Exactly solvable pieces for the spin-2 Heisenberg model on a 1/3-depleted triangular lattice, J = (1, 1, 1, 1)

Spins 2 sit on an infinite triangular lattice with 1/3 of its sites removed. Its 2D cell has eight sites (A, B1 to B3, C1 to C3, D), and D(−1,0) is D shifted by (−1,0) cells. Each cell's 15 bonds form four symmetry classes:
class 1, J₁ = 1: A–B1, A–B2, A–B3 (making three-arm stars)
class 2, J₂ = 1: B1–C1, B1–C3, B2–C2, B2–C3, B3–C1, B3–C2 (making hexagons)
class 3, J₃ = 1: A–C1, A–C2, A–C3 (making three-arm stars)
class 4, J₄ = 1: B1–D(−1,0), B2–D(0,−1), B3–D (making three-arm stars)
H = Σ J Sᵢ·Sⱼ counts each bond once, with ħ = 1. Bound the ground-state energy per site, e.

Decimal bounds are rounded outwards (lower ones down, upper ones up). Gaps and percentages come from the printed numbers.

Let cₖ be the mean of ⟨S·S⟩ over class k. The classes have 3/8, 3/4, 3/8 and 3/8 bonds per site, so e = (3/8)c₁ + (3/4)c₂ + (3/8)c₃ + (3/8)c₄. An operator inequality on a small piece, averaged over its symmetry copies, constrains c₁, c₂, c₃ and c₄ in any state. Minimizing e under such constraints gives a lower bound. A piece's sites are numbered as listed, and a sum of spins shares its letter with its quantum number.

Single bonds allow −6 ≤ c₁, c₂, c₃, c₄ ≤ 4, so e ≥ −45/4, with the optimum c = (−6, −6, −6, −6).

Stars.
(a) On the three-arm star {B1, C1, C3, D(−1,0)}, K = S₂+S₃+S₄ and T = S₁+K give S₁·K = (1/2)T(T+1) − (1/2)K(K+1) − 3, with minimum −14 at (K, T) = (6, 4) (next −12 at (5, 3), then −10 at (4, 2)). Its bonds 1–2, 1–3 (class 2) and 1–4 (class 4) give 2c₂ + c₄ ≥ −14, which the last optimum's −18 violates.
(b) On the four-arm star {A, B1, C1, C2, C3}, K = S₂+S₃+S₄+S₅ and T = S₁+K give S₁·K = (1/2)T(T+1) − (1/2)K(K+1) − 3, with minimum −18 at (K, T) = (8, 6) (next −16 at (7, 5), then −14 at (6, 4)). Its bonds 1–2 (class 1) and 1–3, 1–4, 1–5 (class 3) give c₁ + 3c₃ ≥ −18, which the last optimum's −24 violates.
(c) The four-arm star {B1, A, C1, C3, D(−1,0)} has the levels of (b). Its bonds 1–2 (class 1), 1–3, 1–4 (class 2) and 1–5 (class 4) give c₁ + 2c₂ + c₄ ≥ −18, which the last optimum's −24 violates.
By (a), (b) and (c), e = (1/8)(2c₂ + c₄) + (1/8)(c₁ + 3c₃) + (1/4)(c₁ + 2c₂ + c₄) ≥ −7/4 − 9/4 − 9/2 = −17/2, now at c = (−4, −14/3, −14/3, −14/3).

Simplices.
(d) On the triangle {A, B3, C1}, T = S₁+S₂+S₃ gives S₁·S₂ + S₁·S₃ + S₂·S₃ = (1/2)T(T+1) − 9, with minimum −9 at T = 0 (next −8 at 1, then −6 at 2). Its bonds 1–2 (class 1), 2–3 (class 2) and 1–3 (class 3) give c₁ + c₂ + c₃ ≥ −9, which the last optimum's −40/3 violates.
The new optimum also rests on a piece of an earlier kind.
(e) The three-arm star {D, B3, B1(1,0), B2(0,1)} has the levels of (a). Its three bonds of class 4 give 3c₄ ≥ −14, which the last optimum's −14 just meets.
By (e), (a) and (d), e = (1/16)(3c₄) + (3/16)(2c₂ + c₄) + (3/8)(c₁ + c₂ + c₃) ≥ −7/8 − 21/8 − 27/8 = −55/8, now at c = (−4, −14/3, −1/3, −14/3).

Complete multipartite pieces gain nothing, as c = (−4, −14/3, −1/3, −14/3) still satisfies both inequalities kept for these pieces: 2c₂ + 2c₃ ≥ −20, from equal weights on the square {A, B1, C1, C3} (opposite corners first); and 2c₁ + 2c₂ ≥ −20, from equal weights on the square {A, C1, B1, B3} (opposite corners first).

Pieces with weighted inner bonds.
(f) On the 5-site piece {B1, D(−1,0), A, C1, C3}, K = S₄+S₅, L = S₃+K, M = S₂+L and T = S₁+M give 2S₁·M + S₃·K = T(T+1) − M(M+1) + (1/2)L(L+1) − (1/2)K(K+1) − 9, with minimum −31 at (K, L, M, T) = (4, 3, 5, 3) and (4, 4, 6, 4) (next −30 at (4, 2, 4, 2) and (4, 5, 7, 5)). Its bonds 1–3 (class 1), 1–4, 1–5 (class 2), 3–4, 3–5 (class 3) and 1–2 (class 4), counted with their weights, give 2c₁ + 4c₂ + 2c₃ + 2c₄ ≥ −31, which the last optimum's −110/3 violates.
By (f), e = (3/16)(2c₁ + 4c₂ + 2c₃ + 2c₄) ≥ −93/16, now at c = (−7/3, −23/6, −3/2, −4).

Trial states give upper bounds.
Point the spins in a plane, with A at 0°, B1 at 105°, B2 at 105°, B3 at 105°, C1 at 255°, C2 at 255°, C3 at 255°, D at 285° in every cell. Then c₁ = 4cos 105°, c₂ = 4cos 150°, c₃ = 4cos 105° and c₄ = 4cos 180°, so e ≤ −4.8745.
Put C1, C2, C3 and D down and A, B1, B2 and B3 up in every cell. Then 0 of 3, 6 of 6, 3 of 3 and 3 of 3 bonds are antiparallel, so c = (4, −4, −4, −4) and e ≤ −9/2 = −4.5.
On each antiparallel bond, with i up and j down, now apply exp(−2iθ SˣᵢSʸⱼ), and write s = sin θ, u = cos θ. These gates commute, and a partner of spin S shortens a site's mean spin by u^(2S). Summing 2S over a site's partners gives m = 12. With g = uᵐ⁻¹, a gated bond's ⟨S·S⟩ is multiplied by gᵢgⱼ + s(gᵢ + gⱼ), and any other's by u^(2S) for each partner that its ends don't share:
  c₁ = 4u⁸
  c₂ = −4u²² − 8su¹¹
  c₃ = −4u²² − 8su¹¹
  c₄ = −4u²² − 8su¹¹
At s = 0.09, c ≈ (3.8720, −4.3462, −4.3462, −4.3462) and e ≤ −5.0673.
Or isolate the braced square {A, C3, B1, B2} and the three-arm star {B3, C1, C2, D}, repeated in every cell. Rotation-averaged ground states make all other bonds vanish. On {A, C3, B1, B2}, K = S₃+S₄ and T = S₁+S₂+K give S₁·S₂ + S₁·K + S₂·K = (1/2)T(T+1) − (1/2)K(K+1) − 6, with minimum −16 at (K, T) = (4, 0). On {B3, C1, C2, D}, the levels are those of (a). So e ≤ (−16 − 14)/8 = −15/4 = −3.75.

Each row keeps the pieces above it, except in the last column. Gaps run from the exact fractions above to the −5.0673 of the gated state, relative to its magnitude.
pieces added | inequalities kept for these pieces (the strongest for each left side) | e ≥ | gap | e ≥ from these and single bonds
single bonds | 8 | −11.2500 | 122% | −11.2500
stars | 18 | −8.5000 | 68% | −8.5000
simplices | 1 | −6.8750 | 36% | −7.8750
complete multipartite pieces | 2 | −6.8750 | 36% | −9.7500
pieces with weighted inner bonds | 118 | −5.8125 | 15% | −5.8125
The last column also rests on:
  for simplices, e = (3/8)c₂ + (3/8)c₄ + (3/8)(c₁ + c₂ + c₃) ≥ −9/4 − 9/4 − 27/8 = −63/8
  for complete multipartite pieces, e = (3/8)c₄ + (3/16)(2c₂ + 2c₃) + (3/16)(2c₁ + 2c₂) ≥ −9/4 − 15/4 − 15/4 = −39/4
Of the inequalities kept in all rows together, 131 aren't printed above, as no bound in the table needs them.

So −5.8125 ≤ e ≤ −5.0673. With e ≤ −5.0673, single bonds and the lettered inequalities force c₂ ≤ 0.154; −4.667 ≤ c₄ ≤ 1.488.

Varying J₃ alone also uses:
  2c₁ + 6c₂ + 3c₃ ≥ −34, from weights 3 (1–2, 1–3, 1–4) and 1 (2–3, 2–4) on the braced square {C1, A, B1, B3}
  3c₁ + 6c₂ + 2c₃ + 3c₄ ≥ −46, from weights 3 (1–2, 1–3, 1–4, 1–5) and 1 (3–4, 3–5) on the 5-site piece {B1, D(−1,0), A, C1, C3}
  3c₁ + 4c₂ + 9c₃ ≥ −50, from weights 3 (1–2, 1–3, 1–4, 1–5) and 2 (3–4, 3–5) on the 5-site piece {A, C2, B1, C1, C3}
  3c₁ + 6c₂ + 4c₃ + 3c₄ ≥ −50, from weights 3 (1–2, 1–3, 1–4, 1–5) and 2 (3–4, 3–5) on the 5-site piece {B1, D(−1,0), A, C1, C3}
  5c₁ + 10c₂ + 4c₃ + 5c₄ ≥ −76, from weights 5 (1–2, 1–3, 1–4, 1–5) and 2 (3–4, 3–5) on the 5-site piece {B1, D(−1,0), A, C1, C3}
The bound is then a broken line:
J₃ | optimal c | e ≥
0 to 2/3 | (−14/3, −14/3, 4, −4) | −27/4 + (3/2)J₃
2/3 to 4/5 | (−13/3, −7/2, 1, −14/3) | −6 + (3/8)J₃
4/5 to 1 | (−7/3, −23/6, −3/2, −4) | −21/4 − (9/16)J₃
1 to 4/3 | (−9/26, −193/52, −7/2, −55/13) | −9/2 − (21/16)J₃
4/3 to 2 | (5/2, −17/4, −9/2, −14/3) | −4 − (27/16)J₃